Glauber dynamics of a lattice gas on the stack of kagome layers

Every site of the stack of kagome layers (each site has 4 in-plane bonds and 2 interlayer bonds) has a particle (●) or none (○). A configuration's weight has a factor 3/2 per in-plane bond with both ends occupied, 1/4 per interlayer bond with both ends occupied and 1/8 per particle. At rate 1 each site is redrawn given the rest. Bound the generator's least nonzero decay rate Δ, for all large periodic systems whose sides are multiples of 6 cells.

All bounds and ranges are rounded outwards (lower limits down, upper ones up). The percentage width comes from the printed bounds.

Dobrushin's bound. A one-site difference between two coupled copies heals at rate 1. It spreads to a neighbour no faster than its influence, the total variation by which it changes that neighbour's law. So Δ ≥ 1 − Σ influence. Throughout, outside neighbours are treated as independent, even if shared or adjacent, which only adds cases. A site's law, as one neighbour (the partner) changes, with one row for each value of its odds:
other neighbours | odds ●:○ without the partner | P(●) if the partner is ●, ○ | influence (decimals rounded up)
in-plane bond (largest only):
in-plane ●●●, interlayer ●○ | 27:256 | 81/593, 27/283 | 0.0412
in-plane ●●●, interlayer ○○ | 27:64 | 81/209, 27/91 | 0.0909
in-plane ●●○, interlayer ●○ | 9:128 | 27/283, 9/137 | 0.0298
in-plane ●●○, interlayer ○○ | 9:32 | 27/91, 9/41 | 288/3731
in-plane ●○○, interlayer ●○ | 3:64 | 9/137, 3/67 | 192/9179
in-plane ●○○, interlayer ○○ | 3:16 | 9/41, 3/19 | 48/779
in-plane ○○○, interlayer ●○ | 1:32 | 3/67, 1/33 | 32/2211
in-plane ○○○, interlayer ○○ | 1:8 | 3/19, 1/9 | 8/171
interlayer bond (largest only):
in-plane ●●●●, interlayer ● | 81:512 | 81/2129, 81/593 | 0.0986
in-plane ●●●●, interlayer ○ | 81:128 | 81/593, 81/209 | 0.2510
in-plane ●●●○, interlayer ● | 27:256 | 27/1051, 27/283 | 0.0698
in-plane ●●●○, interlayer ○ | 27:64 | 27/283, 27/91 | 0.2013
in-plane ●●○○, interlayer ● | 9:128 | 9/521, 9/137 | 0.0485
in-plane ●●○○, interlayer ○ | 9:32 | 9/137, 9/41 | 864/5617
in-plane ●○○○, interlayer ○ | 3:16 | 3/67, 3/19 | 144/1273
in-plane ○○○○, interlayer ○ | 1:8 | 1/33, 1/9 | 8/99
With the largest influences rounded up, 1 − (4·0.0909 + 2·0.251) gives Δ ≥ 0.1344.

Pairs. Minus the generator is a sum H of projectors hₓ = 1 − (conditional average over site x), which commute unless adjacent, so H² ≥ H + Σ{h,h′} over bonds. Also {h,h′} ≥ −c(h + h′), with c the two sites' maximal correlation given the rest. The largest distinct values:
bond | their odds without each other | joint weights | c²
in-plane | 27:64, 27:64 | [[2187,3456], [3456,8192]] | 0.00825
interlayer | 81:128, 81:128 | [[6561,41472], [41472,65536]] | 0.0630
So the largest c on each bond equals the largest influence, and this gains nothing on Dobrushin.

The coefficient of h may depend on the other sites, which h leaves alone. An exact check shows {h,h′} + ah + a′h′ ≥ 0 with these a, listed by the site's odds without its partner, for partner ●, ○:
interlayer bond: 81:512 → 0.3, 0.1; 81:128 → 0.45, 0.21; 27:256 → 0.33, 0.07; 27:64 → 0.41, 0.18; 9:128 → 0.24, 0.05; 9:32 → 0.41, 0.14; 3:64 → 0.17, 0.04; 3:16 → 0.33, 0.11; 1:32 → 0.12, 0.03; 1:8 → 0.25, 0.08
in-plane bond: 27:1024 → −0.03, 0.04; 27:256 → −0.02, 0.06; 27:64 → 0.01, 0.23; 9:512 → −0.08, 0.07; 9:128 → −0.02, 0.04; 9:32 → −0.04, 0.14; 3:256 → −0.07, 0.06; 3:64 → −0.04, 0.05; 3:16 → −0.05, 0.1; 1:128 → −0.07, 0.06; 1:32 → −0.04, 0.05; 1:8 → −0.05, 0.08
Over its bonds, a site's a add up, for example, to 0.07 + 0.41 + 0.06 − 3·0.02 = 0.48 amid in-plane ●●●○, interlayer ●○; 2·0.18 + 0.23 − 3·0.04 = 0.47 amid in-plane ●●●○, interlayer ○○; 0.05 + 0.41 + 2·0.04 − 2·0.04 = 0.46 amid in-plane ●●○○, interlayer ●○; 2·0.14 + 2·0.14 − 2·0.05 = 0.46 amid in-plane ●●○○, interlayer ○○; 0.04 + 0.33 + 3·0.05 − 0.04 = 0.48 amid in-plane ●○○○, interlayer ●○; 2·0.11 + 3·0.1 − 0.05 = 0.47 amid in-plane ●○○○, interlayer ○○; 2·0.08 + 4·0.08 = 0.48 amid in-plane ○○○○, interlayer ○○. The largest possible sum is 0.48, so Δ ≥ 0.52.

Clusters. A semidefinite program shares the products in H² among the bonds and the connected sets of k sites, so that each set's Σb{h,h′} + Σah is ≥ 0 for every boundary. Then Δ ≥ 1 − Σa, summed over the sets that contain a site.
k | shapes | boundary cases | Δ ≥ (each a constant) | Δ ≥ (each a depends on the neighbours) | unknowns in the latter | seconds
2 | 2 | 133 | 0.1346 | 0.561 | 44 | 0.1
3 | 4 | 2235 | 0.226 | 0.585 | 241 | 5
Without the positive products of non-neighbours, k = 3 gives 0.570.

Upper bound. Δ ≤ ⟨H²⟩/⟨H⟩ for any test function. Take Σεₓuₓ, with u = 1, 0 on ●, ○ and ε changing sign across interlayer bonds only. With dₓ = hₓuₓ, the ratio is 1 + 2Σ_bonds Re(ε*ε′)⟨dd′⟩/Σ_sites |ε|²⟨d²⟩. Each average lies between its extremes over all boundary conditions of a surrounding patch:
patch | ⟨d²⟩ | ⟨dd′⟩ in-plane | ⟨dd′⟩ interlayer | Δ ≤
12 sites (0.04 s) | 0.075 to 0.129 | −0.00715 to −0.00215 | 0.0044 to 0.0122 | 0.866
14 sites (0.06 s) | 0.083 to 0.129 | −0.00711 to −0.00264 | 0.0052 to 0.0122 | 0.838
20 sites (1 s) | 0.088 to 0.12 | −0.00705 to −0.00359 | 0.0076 to 0.0121 | 0.754
Per cell, the last is 1 + (−12·0.00359 − 6·0.0076)/(3·0.12). So 0.585 ≤ Δ ≤ 0.754, a width of 22% of the upper bound.